The dipole moment μ_z of tetrahydrothiophene from energy bounds alone

Tetrahydrothiophene, C₄H₈S, has the SMILES C1CCSC1, whose order numbers its heavy atoms. The conformer taken has these (x, y, z) in Å and their images under (x, y) → (−x, −y): C1 (−0.27, −0.72, 0.71), C3 (−0.15, 1.33, −0.63), S4 (0, 0, −1.84), H on C1 (0.12, −1.31, 1.56), H on C1 (−1.36, −0.70, 0.79), H on C3 (0.49, 2.17, −0.92), H on C3 (−1.19, 1.68, −0.59). Ĥ is the Coulomb Hamiltonian of 8 electrons (40 more are frozen) in 8 orbitals: 10b² 12a² 13a² 11b² of Hartree–Fock (RHF) in cc-pVDZ, and the span of their 4 most occupied MP2 natural virtuals. Its rounded integrals define a finite-basis problem, not the continuum one. Energies are in mEh, with totals counted from E(RHF) = −553.671 Eh. The Fock levels are 10b −481 (30% on S4), 12a −479 (45% on H), 13a −417 (63% on S4), 11b −326 (87% on S4), 12b 326 (56% on S4), 14a 517, 13b 723 and 15a 739. Percentages are uncertified weights of orbitals on atoms (all H together) and, below, of vectors in excitations i → a of the RHF determinant (only the largest are listed).

ψ is the lowest of 900 ¹A states (in C₂), and A is the dipole moment μ_z, Σqz over all charges q, about the centre of nuclear charge (in D). Operators are projected on these states. Enclose ⟨A⟩ in ψ from the concavity of the lowest energy of Ĥ + λA, using a sharp floor under the second level and these trial states, found anew at each λ in fixed orbitals: configuration interaction truncated by excitation rank. Bounds are rounded outwards. Widths are taken from the printed bounds; other table entries, intermediate steps and diagnostics use unrounded values.

As exceptions, the worked example's bounds on ⟨A⟩, its δ, each λ* and ratios quoted in the text come from the printed numbers. The Ritz bound U is rounded up, and Temple's L down.

Shell by shell, RHF gives −7.145 (frozen electrons) − 2×0.381 (10b) − 2×4.386 (12a) + 2×4.109 (13a) + 2×5.288 (11b) ≈ 2.11. A's spectrum lies between A₋ = −7.8 and A₊ = 46.1. With ψ as a trial state, the lowest ¹A level of Ĥ + λ(A − 2.1) obeys E₀(λ) ≤ E₀(0) + λ(⟨A⟩ − 2.1). So ⟨A⟩ is enclosed by a Ritz bound U ≥ E₀(0) and Temple's L = E − σ²/(β − E) ≤ E₀(±λ), where E and σ are a trial state's mean energy and spread. β is the second level (at λ = 0, 99% 11b → 12b) rounded down, and is proved by an untimed Cholesky factorization after lifting the lowest state. λ is in mEh per D.

CISDT (289 functions) has U = −42.19. At λ = 10, L = −43.445 − 37.838²/(287 + 43.445) ≈ −47.78, so ⟨A⟩ ≥ 2.1 + (−47.78 + 42.19)/10 ≈ 1.5. At λ = −10, L = −48.298 − 44.129²/(280 + 48.298) ≈ −54.23, so ⟨A⟩ ≤ 2.1 + (−42.19 + 54.23)/10 ≈ 3.4.
λ | E | σ | β | L | ⟨A⟩
−50 | −164.05 | 38.5 | 183 | −168.32 | ≤ 4.7
−20 | −62.58 | 44.6 | 268 | −68.61 | ≤ 3.5
−10 | −48.30 | 44.1 | 280 | −54.23 | ≤ 3.4
−5 | −44.28 | 43.1 | 284 | −49.95 | ≤ 3.7
−2 | −42.80 | 42.3 | 286 | −48.25 | ≤ 5.2
0 | −42.20 | 41.7 | 286 | −47.49 | –
2 | −41.88 | 41.0 | 287 | −47.00 | ≥ −0.4
5 | −41.95 | 39.9 | 287 | −46.79 | ≥ 1.1
10 | −43.45 | 37.8 | 287 | −47.78 | ≥ 1.5
20 | −51.32 | 33.5 | 283 | −54.68 | ≥ 1.4
50 | −109.20 | 27.0 | 244 | −111.27 | ≥ 0.7

Summed over excited states, the uncertified curvature −E₀″(0) is χ = 2×2.11²/563 (85% 10b → 12b) + 2×1.73²/652 (76% 13a → 14a) + 2×0.952²/720 (92% 11b² → 12b²) + 2×4.24²/826 (75% 11b → 13b) + … ≈ 0.0731. If the uncertainty δ = U − L(0) = 5.30 and χ stayed constant, ±λ would give a width of 2δ/λ + χλ, which is least, 1.8, at λ* = √(10.60/0.0731) ≈ 12. Of the actual 1.9, rounding aside, about 52% comes from the errors of L, 42% from curvature and the rest from the error of U.

For each trial space, trying round λ in a range set by λ*, the excitation gap and A's spread, and with the width in units of 0.227, the distance from RHF's 2.113 to the uncertified true 2.340:
trial | dimension | ms each | δ | λ* | best λ tried | lower | upper | width
RHF | 1 | <0.1 | 230 | 79 | 50, −20 | A₋ | 17 | 110
CISD | 81 | 0.5 | 6.5 | 13 | ±10 | 1.1 | 3.5 | 11
CISDT | 289 | 3 | 5.3 | 12 | ±10 | 1.5 | 3.4 | 8.4
CISDTQ | 611 | 18 | 0.064 | 1.3 | ±1 | 2.23 | 2.44 | 0.93
CISDTQ5 | 819 | 53 | 0.018 | 0.70 | ±1 | 2.28 | 2.40 | 0.53

From CISDT to CISDTQ5, δ shrinks 290-fold and the width 16-fold. The RHF value, 2.113, is first excluded by CISDTQ, and CISDTQ5 proves that correlation in this space raises ⟨A⟩ by 0.16 to 0.29 D. ⟨A⟩ is positive, as CISD is the first to prove. Of the uncertified shift, 0.227, changes of occupation (chiefly 10b −0.012, 13a −0.022, 11b −0.025, 12b +0.020 and 14a +0.018) supply 0.101. The other 0.126 is off-diagonal, A_pq times the density matrix, with its largest terms from 10b–12b (2×2.65×0.0281 ≈ 0.15) and 11b–13b (2×2.25×(−0.00815) ≈ −0.037).